Casimir bounds for Cr₉Ni₆ as a 15-site fragment of the square lattice

Sites 1, 4, 6, 10, 12, 15 are Ni²⁺ (s = 1); sites 2, 3, 5, 7, 8, 9, 11, 13, 14 are Cr³⁺ (s = 3/2). H = Σ J Sᵢ·Sⱼ over 20 bonds (model values, cm⁻¹):
J = 16 on 1–3, 6–7, 9–10, 13–15
J = 12 on 3–4, 4–9, 7–12, 12–13
J = 10 on 3–8, 7–8, 8–9, 8–13
J = −4 on 1–2, 2–4, 4–5, 5–10, 6–11, 11–12, 12–14, 14–15
Bound E₀, the lowest of its 1.9×10⁸ energies, by splitting H into solvable pieces.

Bounds, including those in the coupled state's steps, are rounded outwards (lower ones down, upper ones up). Gaps, the slack and its shares come from the printed numbers.

If H is a sum of pieces, E₀ is at least the sum of their lowest eigenvalues. S(A) sums the spins on the sites A, so S(A)² = Σ s(s+1) + 2Σ Sᵢ·Sⱼ. Two such spins of sizes a and b, coupled to c (written a ⊗ b → c), have S(A)·S(B) = [c(c+1) − a(a+1) − b(b+1)]/2. Images are under the 8 symmetries generated by (6 15)(7 13)(11 14) and (1 6)(2 11)(3 7)(4 12)(5 14)(9 13)(10 15).

Minimizing each bond, E₀ ≥ −8×4×1×(3/2) − 4×16×1×(3/2 + 1) − 4×12×1×(3/2 + 1) − 4×10×(3/2)×(3/2 + 1) = −478. That would need S₈·S(3,7,9,13) = −4×3.75 = −15, below its minimum −10.5.

A star is a site with some of its neighbours. A linear program shares the couplings among stars:
  10 S₃·S(1,4,8) ≥ −10×(3/2)×(7/2 + 1) = −67.5; likewise S₇·S(6,8,12), S₉·S(4,8,10) and S₁₃·S(8,12,15)
  2 S₃·S(1,4) ≥ −2×(3/2)×(2 + 1) = −9; likewise S₇·S(6,12), S₉·S(4,10) and S₁₃·S(12,15)
  −4 S₁·S₂ ≥ −4×1×(3/2) = −6; likewise S₅·S₁₀, S₆·S₁₁ and S₁₄·S₁₅
  4 S₁·S₃ ≥ −4×1×(3/2 + 1) = −10; likewise S₆·S₇, S₉·S₁₀ and S₁₃·S₁₅
  −4 S₂·S₄ ≥ −4×(3/2)×1 = −6; likewise S₄·S₅, S₁₁·S₁₂ and S₁₂·S₁₄
Pairs in several pieces get their full J: 10 + 4 + 2 = 16 on 1–3; 10 + 2 = 12 on 3–4 (and pairs equivalent by symmetry). So E₀ ≥ −4×67.5 − 4×9 − 4×6 − 4×10 − 4×6 = −394. Bicliques such as S(1,4)·S(2,3) gain nothing.

Any state's mean energy bounds E₀ from above. A collinear state with 3, 7, 9, 13 down satisfies every bond and gives −4×24 − 4×22.5 − 4×18 − 8×6 = −306. In a coupled state Sᵢ acts as gᵢS(A) (projection theorem), with g = 1 at first. Joining A to B adds the energy K times the product S(A)·S(B), where K = Σ J gᵢgⱼ over the bonds between them:
  Align S(1,4) to 2: g = 1/2.
  Align S(2,5,14) to 9/2: g = 1/3.
  Align S(6,8,11,12) to 5: g = 1/5 for s = 1 and 3/10 for s = 3/2, inner bonds −2×4×1.5 = −12.
  S(6,8,11,12) with S₇, 5 ⊗ 3/2 → 7/2: product (15.75 − 30 − 3.75)/2 = −9, K = 16×(1/5) + 10×(3/10) + 12×(1/5) = 8.6, energy −77.4; g scales by (30 − 9)/15.75 = 4/3 and −1/3.
  S(6,7,8,11,12) with S₁₅, 7/2 ⊗ 1 → 9/2: product (24.75 − 15.75 − 2)/2 = 3.5, K = 0, energy 0; g scales by (15.75 + 3.5)/24.75 = 7/9 and 2/9.
  S(6,7,8,11,12,15) with S₁₃, 9/2 ⊗ 3/2 → 3: product (12 − 24.75 − 3.75)/2 = −8.25, K = 10×(14/45) + 12×(28/135) + 16×(2/9) = 412/45, energy −1133/15; g scales by (24.75 − 8.25)/12 = 11/8 and −3/8.
  S(1,4) with S(6,7,8,11,12,13,15), 2 ⊗ 3 → 5: product (30 − 6 − 12)/2 = 6, K = 0, energy 0; g scales by (6 + 6)/30 = 2/5 and 3/5.
  S(1,4,6,7,8,11,12,13,15) with S₃, 5 ⊗ 3/2 → 7/2: product (15.75 − 30 − 3.75)/2 = −9, K = 16×(1/5) + 12×(1/5) + 10×(77/300) = 49/6, energy −73.5; g scales by (30 − 9)/15.75 = 4/3 and −1/3.
  S(1,3,4,6,7,8,11,12,13,15) with S₁₀, 7/2 ⊗ 1 → 9/2: product (24.75 − 15.75 − 2)/2 = 3.5, K = 0, energy 0; g scales by (15.75 + 3.5)/24.75 = 7/9 and 2/9.
  S(1,3,4,6,7,8,10,11,12,13,15) with S₉, 9/2 ⊗ 3/2 → 3: product (12 − 24.75 − 3.75)/2 = −8.25, K = 12×(28/135) + 10×(539/2025) + 16×(2/9) = 3526/405, energy < −71.825; g scales by (24.75 − 8.25)/12 = 11/8 and −3/8.
  S(1,3,4,6…13,15) with S(2,5,14), 3 ⊗ 9/2 → 15/2: product (63.75 − 12 − 24.75)/2 = 13.5, K = −3×4×(77/270)×(1/3) − 4×(11/36)×(1/3) − 4×(5929/24300)×(1/3) − 4×(847/3240)×(1/3) < −2.22203, energy < −29.997.
So E₀ ≤ −12 − 77.4 − 1133/15 − 73.5 − 71.825 − 29.997 < −340.25, with S = 15/2.

method | certified E₀ | relative gap to −362.17
20 bonds | ≥ −478.00 | 32%
+ 57 stars | ≥ −394.00 | 8.8%
+ 6 bicliques | ≥ −394.00 | 8.8%
+ mixtures of S(A)², S(B)², S(A)·S(B) on pairs, ≤ 6 connected sites, stars or bicliques (0.3 s) | ≥ −394.00 | 8.8%
SDP, ⟨O†O⟩ ≥ 0 for O linear in the spins (26 moments, <0.1 s) | ≥ −544.37 | 50%
SDP, O quadratic (957 moments, 1 s) | ≥ −363.94 | 0.49%
collinear | ≤ −306.00 | 16%
coupled | ≤ −340.25 | 6.1%
matrix-product state (80 multiplets kept, S = 15/2, 3 s) | ≤ −362.17 | 0

Uncertified ⟨Sᵢ·Sⱼ⟩, averaged over images, in the matrix-product state (coupled state in brackets): 1.31 (1.33) on 1–2, −2.15 (−1.82) on 1–3, 1.35 (1.29) on 2–4, −1.79 (−1.76) on 3–4, −2.41 (−2.44) on 3–8. The last split's slack, −362.17 + 394 = 31.83, divides among its pieces by how far their means in that state (from unrounded correlations) exceed their minima:
piece | mean | minimum | share with images
10 S₃·S(1,4,8) | −63.47 | −67.5 | 51%
4 S₁·S₃ | −8.6 | −10 | 18%
2 S₃·S(1,4) | −7.87 | −9 | 14%
−4 S₁·S₂ | −5.22 | −6 | 10%
−4 S₂·S₄ | −5.40 | −6 | 8%
Rounding makes the shares total 101%.